Consistent marginals for the spin-(½, 1) compass sawtooth chain with single-ion anisotropy and a field along x

Each cell n ∈ ℤ has spins aₙ and bₙ of lengths ½ and 1 (ħ = 1), and

H = Σₙ [aˣₙbˣₙ + bˣₙaˣₙ₊₁ + aᶻₙaᶻₙ₊₁ − (bᶻₙ)² − 0.5 (aˣₙ + bˣₙ)].

Bound the ground-state energy per cell, e, by requiring a cluster's density matrix to look translation invariant.

Gaps and percentages come from the printed, rounded numbers, unless stated otherwise.

On the consecutive sites a₁, b₁, a₂, b₂ (written a₁…b₂), sharing each term equally among its copies gives

K = (1/2) (aˣ₁bˣ₁ + aˣ₂bˣ₂) + bˣ₁aˣ₂ + aᶻ₁aᶻ₂ − (1/2) [(bᶻ₁)² + (bᶻ₂)²] − (1/4) (aˣ₁ + aˣ₂ + bˣ₁ + bˣ₂),

whose translates add up to H. The lowest of the 36 levels of K is −1.89455. So e ≥ −1.8946 (bounds are verified and rounded outwards). Averaged over translations, the true state has the same reduced density matrix (marginal) on a₁b₁ and a₂b₂, and minimizing ⟨K⟩ under that condition raises the bound to −1.8828. To see what matters, each row below requires one more operator to have the same mean on all its copies in the cluster. Each was picked for its gain and simplicity, from up to 13 tried at that step.

operator | copies' means in the previous optimal density matrix | e ≥ | part of the full gain so far
aˣₙbˣₙ | −0.444, −0.390 | −1.8857 | 75%
aˣₙ | −0.417, −0.442 | −1.8828 | 100%

The multipliers of these conditions add terms that cancel between translates. Rounded, they give the certificate

K′ = aˣ₂bˣ₂ + bˣ₁aˣ₂ + aᶻ₁aᶻ₂ − 0.5 (bᶻ₁)² − 0.5 (bᶻ₂)² − 0.5 aˣ₂ − 0.25 bˣ₁ − 0.25 bˣ₂.

The lowest of the 36 levels of K′ is −1.88271. So e ≥ −1.8828.

On a₁…a₃, equal shares give −1.86530, and equal marginals on a₁b₁a₂ and a₂b₂a₃ give −1.86148.

operator | copies' means in the previous optimal density matrix | e ≥ | part of the full gain so far | lost if only this row is dropped (from unrounded values)
aˣₙ | −0.475, −0.457, −0.475 | −1.86178 | 92% | 3%
aˣₙbˣₙ | −0.446, −0.444 | −1.86175 | 93% | 6%
bˣₙaˣₙ₊₁ | −0.443, −0.447 | −1.86150 | 99.5% | 6%

Rounded, the multipliers of these conditions give

K″ = 0.4 aˣ₁bˣ₁ + 0.6 aˣ₂bˣ₂ + 0.6 bˣ₁aˣ₂ + 0.4 bˣ₂aˣ₃ + 0.5 aᶻ₁aᶻ₂ + 0.5 aᶻ₂aᶻ₃ − 0.5 (bᶻ₁)² − 0.5 (bᶻ₂)² − 0.25 aˣ₁ − 0.25 aˣ₃ − 0.25 bˣ₁ − 0.25 bˣ₂.

The lowest of the 72 levels of K″ is −1.861512. So e ≥ −1.86152. The last row's −1.86150 uses the multipliers before rounding, and the full −1.86148 uses all the conditions, in separate certificates.

Matrix-product states of bond dimension χ give e ≤ −1.8552 (χ = 2) and −1.8559 (χ = 4 to 32). The best product state found has −1.8311, so the correlation energy is about 0.0248. The table's three lower bounds impose no condition, equal means for the terms of H, and equal marginals. The gap from the third to −1.8559 is given relative to the correlation energy.

best cluster tried of each length | states | no condition | terms of H | marginals | gap | time
a₁b₁a₂ | 12 | −1.896 | −1.896 | −1.896 | 162% | 0.4 s
a₁…b₂ | 36 | −1.8946 | −1.8828 | −1.8828 | 108% | 0.04 s
a₁…a₃ | 72 | −1.86530 | −1.8615 | −1.86148 | 23% | 0.08 s
a₁…b₃ | 216 | −1.875 | −1.8611 | −1.8609 | 20% | 0.9 s

Hence −1.8609 ≤ e ≤ −1.8559. The lower bound comes from the marginals on a₁…b₃, by a separate certificate that is not printed. On a₁…b₃, operators outside H close 4% of the gap left at −1.8611.

uncertified mean | optimum on 4 spins | on 6 | trial state
aˣₙbˣₙ | −0.433 | −0.447 | −0.454
bˣₙaˣₙ₊₁ | −0.433 | −0.447 | −0.454
aᶻₙaᶻₙ₊₁ | −0.098 | −0.064 | −0.050
(bᶻₙ)² | 0.684 | 0.670 | 0.666
aˣₙ | −0.445 | −0.469 | −0.478
bˣₙ | 0.911 | 0.937 | 0.941

The optimum has entropy under 0.01 bits on a₁…b₂ but 0.31 on a₁b₁, a drop that no translation-invariant state can have. On a₁…b₃ the drop is 0.20 bits.

With coefficient g on O = aˣₙ + bˣₙ, equal marginals within a₁…a₃ and freshly optimized trial states with χ ≤ 16 give:

g | e ≥ | e ≤ | product state | gap | ⟨O⟩ at the optimum | in the trial state
−0.25 | −1.7484 | −1.7433 | −1.7213 | 23% | 0.436 | 0.437
−0.5 | −1.86148 | −1.8559 | −1.8311 | 23% | 0.467 | 0.463
−0.75 | −1.9813 | −1.9743 | −1.9450 | 24% | 0.492 | 0.484
−1 | −2.1080 | −2.0983 | −2.0625 | 27% | 0.523 | 0.509
−1.5 | −2.400 | −2.385 | −2.375 | 150% | 0.679 | 0.725